Ground-state bootstrap of a ring of double wells

On the whole of ℝ⁴, with ħ = 1, H = ½(p_x² + p_y² + p_z² + p_w²) + V and
  V = −(x² + y² + z² + w²) + (x⁴ + y⁴ + z⁴ + w⁴) + 0.5(z² − w²)² + 0.25[(x − w)⁴ + (x − y)⁴ + (y − z)⁴].
Bound the ground energy E₀ on both sides.

Bounds, including derived ones, are rounded outwards (lower ones down, upper ones up). Widths and growth factors come from the printed numbers.

Expanded, V = 1.5x⁴ − x³y − x³w + 1.5x²y² + 1.5x²w² − xy³ − xw³ + 1.5y⁴ − y³z + 1.5y²z² − yz³ + 1.75z⁴ − z²w² + 1.75w⁴ − x² − y² − z² − w². The ground state is invariant under (x, y, z, w) → (−x, −y, −z, −w) and (x, y, z, w) → (y, x, w, z). The partial derivatives of V are
  V_x = 6x³ − 3x²y − 3x²w + 3xy² + 3xw² − y³ − w³ − 2x
  V_y = −x³ + 3x²y − 3xy² + 6y³ − 3y²z + 3yz² − z³ − 2y
  V_z = −y³ + 3y²z − 3yz² + 7z³ − 2zw² − 2z
  V_w = −x³ + 3x²w − 3xw² − 2z²w + 7w³ − 2w
Stationarity, ⟨[H, O]⟩ = 0, gives
  O = xp_x: ⟨p_x²⟩ = 6⟨x⁴⟩ − 3⟨x³y⟩ − 3⟨x³w⟩ + 3⟨x²y²⟩ + 3⟨x²w²⟩ − ⟨xy³⟩ − ⟨xw³⟩ − 2⟨x²⟩
  O = zp_z: ⟨p_z²⟩ = −⟨y³z⟩ + 3⟨y²z²⟩ − 3⟨yz³⟩ + 7⟨z⁴⟩ − 2⟨z²w²⟩ − 2⟨z²⟩
  O = xp_z − zp_x: −6⟨x³z⟩ + 3⟨x²yz⟩ + 3⟨x²zw⟩ − ⟨xy³⟩ − 3⟨xyz²⟩ + 7⟨xz³⟩ − 5⟨xzw²⟩ + ⟨y³z⟩ + ⟨zw³⟩ = 0
  O = xp_w − wp_x: −⟨x⁴⟩ − 3⟨x³w⟩ + 3⟨x²yw⟩ − 3⟨xy²w⟩ − 2⟨xz²w⟩ + 4⟨xw³⟩ + ⟨y³w⟩ + ⟨w⁴⟩ = 0
  O = yp_z − zp_y: ⟨x³z⟩ − 3⟨x²yz⟩ + 3⟨xy²z⟩ − ⟨y⁴⟩ − 3⟨y³z⟩ + 4⟨yz³⟩ − 2⟨yzw²⟩ + ⟨z⁴⟩ = 0
  O = yp_w − wp_y: −⟨x³y⟩ + ⟨x³w⟩ + 3⟨xy²w⟩ − 3⟨xyw²⟩ − 6⟨y³w⟩ + 3⟨y²zw⟩ − 5⟨yz²w⟩ + 7⟨yw³⟩ + ⟨z³w⟩ = 0
So E₀ = ⟨ε⟩, with ε = 4.5x⁴ − 3x³y − 3x³w + 4.5x²y² + 4.5x²w² − 3xy³ − 3xw³ + 4.5y⁴ − 3y³z + 4.5y²z² − 3yz³ + 5.25z⁴ − 3z²w² + 5.25w⁴ − 2x² − 2y² − 2z² − 2w².

Every state has ⟨O†O⟩ ≥ 0, and the ground state also has ⟨O†[H, O]⟩ ≥ 0, as O cannot lower its energy. For O = ∂_x + W, with a polynomial W, these are ⟨P⟩ ≥ 0 and ⟨N⟩ ≥ 0, where
  P = xV_x + W² − W_x, N = ½V_xx − 2WV_x + 0.5|∇W|², and likewise in the other variables.

From below:
  O = ∂_x + 1.4x − 0.3y − 0.1z − 0.3w: P₁ = 6x⁴ − 3x³y − 3x³w + 3x²y² + 3x²w² − xy³ − xw³ − 0.04x² − 0.84xy − 0.28xz − 0.84xw + 0.09y² + 0.06yz + 0.18yw + 0.01z² + 0.06zw + 0.09w² − 1.4
  O = ∂_y − 0.3x + 1.4y − 0.3z − 0.1w: P₂ = −x³y + 3x²y² − 3xy³ + 6y⁴ − 3y³z + 3y²z² − yz³ + 0.09x² − 0.84xy + 0.18xz + 0.06xw − 0.04y² − 0.84yz − 0.28yw + 0.09z² + 0.06zw + 0.01w² − 1.4
  O = ∂_z − 0.1x − 0.3y + 1.1z: P₃ = −y³z + 3y²z² − 3yz³ + 7z⁴ − 2z²w² + 0.01x² + 0.06xy − 0.22xz + 0.09y² − 0.66yz − 0.79z² − 1.1
  O = ∂_w − 0.3x − 0.1y + 1.1w: P₄ = −x³w + 3x²w² − 3xw³ − 2z²w² + 7w⁴ + 0.09x² + 0.06xy − 0.66xw + 0.01y² − 0.22yw − 0.79w² − 1.1
  ε − 0.5P₁ − 0.5P₂ − 0.5P₃ − 0.5P₄ = 1.5x⁴ − x³y − x³w + 1.5x²y² + 1.5x²w² − xy³ − xw³ + 1.5y⁴ − y³z + 1.5y²z² − yz³ + 1.75z⁴ − z²w² + 1.75w⁴ − 2.075x² + 0.78xy + 0.16xz + 0.72xw − 2.075y² + 0.72yz + 0.16yw − 1.655z² − 0.06zw − 1.655w² + 2.5
This is 0.73 plus a sum of squares, whose exact Gram matrix has size 11.
Hence E₀ ≥ 0.73.

From above:
  O = ∂_x + 2.9x − 0.2y − 0.1w: N₅ = −34.8x⁴ + 19.8x³y + 18.6x³w − 18.6x²y² − 1.8x²yw − 18x²w² + 7xy³ + 0.6xy²w + 1.2xyw² + 6.4xw³ − 0.4y⁴ − 0.2y³w − 0.4yw³ − 0.2w⁴ + 20.6x² − 3.8xy − 3.4xw + 1.5y² + 1.5w² + 3.23
  O = ∂_y − 0.2x + 2.9y − 0.1z: N₆ = −0.4x⁴ + 7x³y − 0.2x³z − 18.6x²y² + 0.6x²yz + 19.8xy³ − 1.8xy²z + 1.2xyz² − 0.4xz³ − 34.8y⁴ + 18.6y³z − 18y²z² + 6.4yz³ − 0.2z⁴ + 1.5x² − 3.8xy + 20.6y² − 3.4yz + 1.5z² + 3.23
  O = ∂_z − 0.1y + 3.5z: N₇ = −0.2y⁴ + 7.6y³z − 21.6y²z² + 22.4yz³ − 0.4yzw² − 49z⁴ + 14z²w² + 1.5y² − 3.4yz + 24.5z² − w² + 5.13
  O = ∂_w − 0.1x + 3.5w: N₈ = −0.2x⁴ + 7.6x³w − 21.6x²w² − 0.4xz²w + 22.4xw³ + 14z²w² − 49w⁴ + 1.5x² − 3.4xw − z² + 24.5w² + 5.13
  −ε − 0.16N₅ − 0.16N₆ − 0.13N₇ − 0.13N₈ = 1.158x⁴ − 1.288x³y + 0.032x³z − 0.964x³w + 1.452x²y² − 0.096x²yz + 0.288x²yw + 1.188x²w² − 1.288xy³ + 0.288xy²z − 0.096xy²w − 0.192xyz² − 0.192xyw² + 0.064xz³ + 0.052xz²w − 0.936xw³ + 1.158y⁴ − 0.964y³z + 0.032y³w + 1.188y²z² − 0.936yz³ + 0.052yzw² + 0.064yw³ + 1.152z⁴ − 0.64z²w² + 1.152w⁴ − 1.731x² + 1.216xy + 0.986xw − 1.731y² + 0.986yz − 1.295z² − 1.295w² − 2.3674
This is −3.9 plus a sum of squares, whose exact Gram matrix has size 10.
Hence E₀ ≤ 3.9.

Give weight 1 to x, y, z and w and weight 2 to each momentum. Both conditions, for all O up to a total weight, and stationarity, for products of two such O, form a semidefinite program in the moments. Its least and greatest ⟨H⟩ bound E₀, and its duals are checked exactly. The width between the bounds is relative to the zero-point energy, E₀ − min V ≈ 3.21.

constraints | free moments | lower | upper | width | seconds
⟨V⟩ with position moments only | 25 | −1.0001 | none | — | 0.03
weight 2, without ⟨O†[H, O]⟩ ≥ 0 | 23 | 0.94 | none | — | 0.04
weight 2 (19 operators) | 23 | 0.94 | 3.66 | 0.85 | 0.06
weight 3 (55 operators) | 79 | 2.188 | 2.46 | 0.085 | 0.7
weight 4 (140 operators) | 209 | 2.20915 | 2.2163 | 0.0022 | 16

Trial states give E₀ ≤ 2.35 (Hartree product) and E₀ ≤ 2.20942 (15 oscillator states a variable). The bootstrap's upper bound passes the first at weight 4.

With constraints left out at weight 3, each bound's distance from the opposite end of the best interval, [2.20915, 2.20942], grows by the factor in brackets:

restriction | lower | upper
no O above weight 2 mixes variables | 2.04 (×7.9) | 2.57 (×1.4)
no O above weight 2 mixes three variables | 2.187 (×1.0) | 2.46 (×1.0)
⟨O†O⟩ only to weight 2 | 0.94 (×59) | 3.66 (×5.8)
no O of weight 3 acts on x or y | 1.59 (×29) | 3.03 (×3.3)
no O of weight 3 acts on z or w | 1.37 (×39) | 3.27 (×4.2)

The same constraints bound other means. The further columns are uncertified.

mean of | certified at weight 3 | a loose optimum at weight 2, without ⟨O†[H, O]⟩ ≥ 0 | Hartree product state
x² | [0.275, 0.318] | 0.41 | 0.26
z² | [0.273, 0.329] | 0.51 | 0.28
xy | [0.039, 0.090] | 0.10 | 0 within 10⁻⁴
zw | [−0.030, 0.047] | 0.030 | 0 within 10⁻⁴
yw | [−0.007, 0.052] | 0.055 | 0 within 10⁻⁴
x⁴ | [0.223, 0.260] | 0.22 | 0.18
p_x² | [0.945, 1.025] | 0.71 | 0.99

The covariance of x and y is in [0.039, 0.090], so they are correlated. O = x + y + 0.68z + 0.68w − 0.1x³ − 0.04x²y − 0.02x²z − 0.04xy² − 0.1y³ − 0.02y²w has zero mean, ⟨O[H, O]⟩ ≤ 1.2849 and ⟨O²⟩ ≥ 0.9197, so E₁ − E₀ ≤ 1.398 (diagonalization gives 1.185). The harmonic approximation min V + ½Σω, with min V ≈ −1 and ω ≈ 2, 2, 2, 2.83, gives 3.415, which is provably too high.